Choosing moments to bound the energy of a seven-site cluster with 11 bonds in the Hubbard model

The seven sites have one orbital each, and the 11 bonds are 1–2–3–4–5–6, 1–4, 1–5, 2–4, 2–5, 3–5 and 4–7. The Hamiltonian is H = −t Σ hᵢⱼ + U Σ nᵢ↑nᵢ↓, where hᵢⱼ = Σσ (c†ᵢσ cⱼσ + h.c.) hops along a bond. Here t = −1 and U = 3, so energies are in units of |t|.

E₀ is the lowest energy of this finite lattice model with six electrons. Which of 10 families of constraints raise a lower bound on it most?

Bounds are rounded outwards (lower ones down, upper ones up). Unless stated otherwise, gaps and percentages come from the printed numbers.

The one-electron levels are −1.8045, −1.6180, −1.2096, 0, 0.2430, 0.6180 and 3.7711, so six free electrons close a shell below a gap of 1.2096, at a total of −9.26. With the interaction, the best determinant found, which breaks spin symmetry with |n↑ − n↓| up to 0.67, gives E₀ ≤ −5.3868, and a Lanczos vector of spin 0 over 1225 determinants gives E₀ ≤ −6.1953. Their difference, 0.8085, serves as the correlation energy.

A ground state makes the matrix ⟨A†B⟩ positive semidefinite for A, B in any list of operators, and has ⟨A†(Σnᵢ − 6)⟩ = 0, so the least ⟨H⟩ under these conditions is a lower bound. The first list has 1, cᵢσ, nᵢ, nᵢ↑nᵢ↓, cᵢ↑cᵢ↓, the spins Sᵢ and their adjoints. Averaging over spin rotations and the four permutations of the sites that preserve H leaves 75 unknown moments, and the bound is −8.9936. No state has the optimal moments found. They make site 4 empty, single and double with probabilities p₀ = 0.000, p₁ = 1.000 and p₂ = 0.000, for which Cauchy–Schwarz limits √(⟨h₁₄⟩² + ⟨h₂₄⟩² + ⟨h₃₄⟩² + ⟨h₄₅⟩² + ⟨h₄₇⟩²) to √(8p₁)(√p₀ + √p₂) = 0.00, yet they have √(0.561² + 0.493² + 0.561² + 0.386² + 1.707²) = 1.98.

At site 1 the equations of motion are
  [c₁↑, H] = c₂↑ + c₄↑ + c₅↑ + 3n₁↓c₁↑,
  [n₁↓c₁↑, H] = 3n₁↓c₁↑ + (n₁↓c₂↑ − S⁻₁c₂↓ + c†₂↓c₁↑c₁↓) + (n₁↓c₄↑ − S⁻₁c₄↓ + c†₄↓c₁↑c₁↓) + (n₁↓c₅↑ − S⁻₁c₅↓ + c†₅↓c₁↑c₁↓).
They suggest some of these 10 candidates, each taken together with adjoints, spin-rotated images and i ↔ j:
- Hubbard operators: nᵢ↓cᵢ↑ on the 7 sites
- hops: Σσ c†ᵢσ cⱼσ on the 11 bonds
- singlet pairs: cᵢ↑cⱼ↓ − cᵢ↓cⱼ↑ on the 11 bonds
- spin-dressed electrons: Sᶻᵢcⱼ↑ + S⁻ᵢcⱼ↓ on the 11 bonds
- pair-dressed holes: c†ⱼ↓cᵢ↑cᵢ↓ on the 11 bonds
- exchange operators: Sᵢ·Sⱼ on the 11 bonds
- spin-dressed Hubbard operators: Sᶻᵢ(nⱼ↓ − ½)cⱼ↑ + S⁻ᵢ(nⱼ↑ − ½)cⱼ↓ on the 11 bonds
- distant hops: c†ᵢσ cₖσ′ on the 9 pairs i, k two bonds apart
- distant pairs: cᵢσ cₖσ′ on the 9 pairs i, k two bonds apart
- two-site density matrices: ρ ⪰ 0 on the 11 bonds

Each round tries every candidate left. The table gives the share of the remaining gap that it closes, and the best is kept. A row ends when its family is kept. We stop after six rounds. Figures for sets whose bounds aren't printed use unrounded values.

candidate | round 1 | round 2 | round 3 | round 4 | round 5 | round 6
Hubbard operators | 86%
hops | 38% | 0% | 14% | 13% | 25% | 13%
singlet pairs | 38% | 0% | 0% | <0.1% | 26%
spin-dressed electrons | 0% | 72%
pair-dressed holes | 50% | 18% | 25% | 19%
exchange operators | 0% | 0% | 0% | 1% | 1% | 1%
spin-dressed Hubbard operators | 0% | 19% | 39%
distant hops | 13% | 1% | 7% | 13% | 16% | 6%
distant pairs | 9% | 0% | 5% | 7% | 4% | 3%
two-site density matrices | 52% | 9% | 4% | 14% | 24% | 21%

round | added | moments | largest block | seconds for the kept set | E₀ ≥ | gap/correlation energy
1 | Hubbard operators | 102 | 8 | 0.04 | −6.5902 | 49%
2 | spin-dressed electrons | 226 | 17 | 0.09 | −6.3071 | 14%
3 | spin-dressed Hubbard operators | 386 | 26 | 0.2 | −6.2632 | 8.4%
4 | pair-dressed holes | 617 | 35 | 0.5 | −6.2505 | 6.8%
5 | singlet pairs | 629 | 35 | 0.6 | −6.2362 | 5.1%
6 | two-site density matrices | 629 | 35 | 0.5 | −6.2275 | 4.0%

The spin-dressed electrons work together with the Hubbard operators: they raise the bound by under 0.001 in round 1, but by 0.2831 in round 2. Once the Hubbard operators are in, the gain from two-site density matrices falls from 1.450 to 0.037. Leaving one family out of the final set multiplies its gap by 5.6 (Hubbard operators), 7.6 (spin-dressed electrons), 1.59 (spin-dressed Hubbard operators), 1.82 (pair-dressed holes), 1.31 (singlet pairs) and 1.27 (two-site density matrices).

Here are some uncertified moments of the optima found, beside the symmetry-averaged trial state's. Spin correlations are left out where the energy needn't fix them yet.

moment | round 1 | round 2 | round 6 | trial state
⟨n₁⟩ | 0.866 | 0.771 | 0.756 | 0.738
⟨n₂⟩ | 0.870 | 0.904 | 0.922 | 0.936
⟨n₄⟩ | 0.895 | 0.959 | 0.964 | 0.969
⟨n₆⟩ | 0.804 | 0.819 | 0.819 | 0.825
⟨n₁↑n₁↓⟩ | 0.046 | 0.043 | 0.041 | 0.039
⟨n₂↑n₂↓⟩ | 0.046 | 0.096 | 0.114 | 0.129
⟨n₄↑n₄↓⟩ | 0.103 | 0.139 | 0.146 | 0.148
⟨n₆↑n₆↓⟩ | 0.032 | 0.046 | 0.048 | 0.050
⟨h₁₂⟩ | −0.798 | −0.799 | −0.816 | −0.838
⟨h₁₄⟩ | −0.582 | −0.566 | −0.545 | −0.527
⟨h₂₄⟩ | −0.364 | −0.414 | −0.445 | −0.469
⟨h₄₅⟩ | −0.347 | −0.431 | −0.411 | −0.401
⟨h₄₇⟩ | −1.409 | −1.422 | −1.433 | −1.444
⟨S₁·S₂⟩ | – | −0.093 | −0.099 | −0.105
⟨S₁·S₄⟩ | – | −0.050 | −0.040 | −0.038
⟨S₂·S₄⟩ | – | 0.022 | 0.017 | 0.019
⟨S₄·S₅⟩ | – | 0.003 | −0.003 | −0.004

The mean occupations per one-electron orbital, each rounded on its own, are:

level | round 1 | round 2 | round 6 | trial state
−1.8045 | 1.862 | 1.857 | 1.839 | 1.831
−1.6180 | 1.751 | 1.832 | 1.832 | 1.830
−1.2096 | 1.472 | 1.595 | 1.648 | 1.695
0.0000 | 0.473 | 0.225 | 0.196 | 0.157
0.2430 | 0.327 | 0.297 | 0.288 | 0.283
0.6180 | 0.112 | 0.165 | 0.164 | 0.170
3.7711 | 0.003 | 0.029 | 0.033 | 0.035

With the multipliers checked in interval arithmetic, the families kept give −6.2275 ≤ E₀ ≤ −6.1953. For other values of U, here is the bracket with the first list and Hubbard operators, and the share of it that one more family closes.

U | −8 | −2 | 1 | 2 | 4 | 8 | 16
E₀ ≤ | −27.126 | −12.792 | −7.925 | −6.917 | −5.681 | −4.654 | −4.118
E₀ ≥ | −27.929 | −12.949 | −7.979 | −7.120 | −6.262 | −5.652 | −5.284
hops | 0.2% | 0% | 0% | 0% | 0% | 0% | 0%
singlet pairs | 0% | 0% | 0% | 0% | 0% | 0% | 0%
spin-dressed electrons | 29% | 55% | 69% | 71% | 72% | 73% | 76%
pair-dressed holes | 34% | 37% | 24% | 18% | 19% | 11% | 4%
exchange operators | 0% | 0% | 0% | 0% | 0% | 0% | 0%
spin-dressed Hubbard operators | 21% | 27% | 20% | 15% | 24% | 36% | 51%
distant hops | 0% | 0% | 0% | 0% | 3% | 1% | 0.4%
distant pairs | 0% | 0% | 0% | 0% | 0% | 0% | 0%
two-site density matrices | 16% | 2% | 0.4% | 3% | 18% | 36% | 57%